Sum-rule bounds on the π polarizability of 2-aminoaniline

2-Aminoaniline, C₆H₈N₂, is the planar ring C(NH₂)–C(NH₂)–CH–CH–CH–CH, numbered 1 to 6 in that order, with N7 on C1 and N8 on C2. The ring atoms lie on a circle in the yz plane, with z pointing from its centre to the middle of C1–C2 and numbers increasing from +z towards +y, and outside bonds are radial (120° angles within substituents). Its bonds, and their symmetric copies, are C1–C2 = 1.43, C2–C3 = 1.40, C3–C4 = 1.40, C4–C5 = 1.39, C1–N7 = 1.39, N–H = 1.01 and C–H = 1.09 Å. Ĥ is the Coulomb Hamiltonian of 10 π electrons (48 more are frozen) in 8 orbitals: π₁² π₂² π₃² π₄² π₅² of Hartree–Fock (RHF) in cc-pVDZ, and the 3 virtual π combinations closest to the STO-3G space. Its rounded integrals define a finite-basis problem, not the continuum one. Energies are in Eh, with totals counted from E(RHF) = −340.774 Eh. The Fock levels are π₁ −0.542 (22% each on C1 and C2), π₂ −0.457 (39% each on N7 and N8), π₃ −0.424 (25% each on C4 and C5), π₄ −0.301 (32% each on C3 and C6), π₅ −0.252 (17% each on C1 and C2), π₆ 0.261 (31% each on C3 and C6), π₇ 0.276 (25% each on C4 and C5) and π₈ 0.488 (17% each on C1 and C2). Percentages are uncertified weights of orbitals on atoms and, below, of vectors in excitations i → a of the RHF determinant (only the largest are listed).

ψ is the lowest of 600 ¹A₁ states (in C₂v). An excited state n, at ω above it, has strength s = |⟨n|Z|ψ⟩|², where Z sums the electrons' coordinates. Bound α_zz = 2Σs/ω, and likewise α_yy, in atomic units, from the sums m_k = Σsωᵏ, which are expectation values in ψ, and a sharp floor under ω. Bounds are rounded outwards. Widths are taken from the printed bounds; other table entries, intermediate steps and diagnostics use unrounded values.

Z takes ψ into 599 excited ¹A₁ states, as 45% π₅ → π₆ and 42% π₄ → π₇. The lowest (48% π₅ → π₆) has ω ≥ Δ = 0.237. Both ψ and Δ come from an untimed diagonalization, and are then verified. The sums are m₀ = 6.24976, m₁ = 2.47140, m₂ = 1.01290 and m₃ = 0.442060. Putting every ω at Δ gives Unsöld's α_zz ≤ 2m₀/Δ = 12.500/0.237 ≈ 52.8. The mean is a₁ = m₁/m₀ = 0.39544, so by convexity α_zz ≥ 12.500/0.39544 ≈ 31.6. With the variance b₁² = m₂/m₀ − a₁² ≈ 0.00570, the worst case is a 2×2 matrix with elements a₁, b₁ and a* that has one level at Δ. That needs a* = 0.237 + 0.00570/(0.39544 − 0.237) ≈ 0.2730, so α_zz ≤ 12.500/(0.39544 − 0.00570/0.2730) ≈ 33.4. From m₃ the true element is a₂ ≈ 0.7707, and 12.500/(0.39544 − 0.00570/0.7707) ≈ 32.21 is a lower bound again. In general the sums through m_2k fix k Lanczos steps, and α_zz = 2m₀/(a₁ − b₁²/(a₂ − b₂²/…)). As the derivatives of 1/ω alternate in sign, this is too low when cut off after a_k (Gauss), and too high when closed by the a* that puts a pole at Δ (Radau):
k | a_k | b_k | a* | α_zz ≥ | ≤ | width/middle
1 | 0.3954 | 0.07548 | 0.2730 | 31.6 | 33.4 | 5.5%
2 | 0.7707 | 0.3231 | 0.4467 | 32.21 | 32.49 | 0.87%
3 | 0.9422 | 0.4777 | 0.6975 | 32.314 | 32.386 | 0.22%
4 | 1.103 | 0.4732 | 0.7885 | 32.350 | 32.370 | 0.062%
5 | 1.230 | 0.6049 | 1.067 | 32.3605 | 32.3663 | 0.018%

The 5 steps take 1 ms. At k = 2, Gauss puts the rounded strengths 6.024 at 0.381 and 0.226 at 0.785, and Radau 0.394 at 0.237, 5.780 at 0.399 and 0.076 at 0.977. The uncertified spectrum's main lines are 0.148 at 0.238 (48% π₅ → π₆), 2.52 at 0.367 (23% π₃ → π₆) and 3.03 at 0.394 (26% π₄ → π₇). Radau's pole at Δ gives 10% of its bound, and the real level 3.9% of α_zz. The upper side has 43% of the unrounded slack. The oscillator strengths sum to 2m₁ = 4.94, against 10 active electrons.

Y takes ψ into 576 excited ¹B₂ states, as 49% π₅ → π₇, 29% π₄ → π₆ and 13% π₂ → π₆. The lowest (64% π₅ → π₇) has ω ≥ Δ = 0.336. Here m₀ = 4.990, so α_yy ≤ 9.979/0.336 < 29.8, and then:
k | a_k | b_k | a* | α_yy ≥ | ≤ | width/middle
1 | 0.4226 | 0.08353 | 0.4166 | 23.61 | 24.60 | 4.1%
2 | 0.7587 | 0.3028 | 0.6040 | 24.14 | 24.28 | 0.58%
3 | 0.9310 | 0.4070 | 0.8427 | 24.221 | 24.248 | 0.11%

By each table's last row, the difference α_zz − α_yy lies in [8.1125, 8.1453], and its sign is settled at k = 1. At a frequency ν < 0.237, 2/ω becomes 1/(ω − ν) + 1/(ω + ν). At k = 5, the ν² coefficient of α_zz lies in [229.2, 230.6], and α_zz(ν) in:
ν | k = 1 | k = 2 | k = 5
0.071 | [32.6, 35.0] | [33.35, 33.76] | [33.562, 33.577]
0.14 | [36.1, 41.4] | [37.1, 38.4] | [37.661, 37.755]
0.21 | [44.0, 76.4] | [46.0, 55.8] | [48.0, 50.3]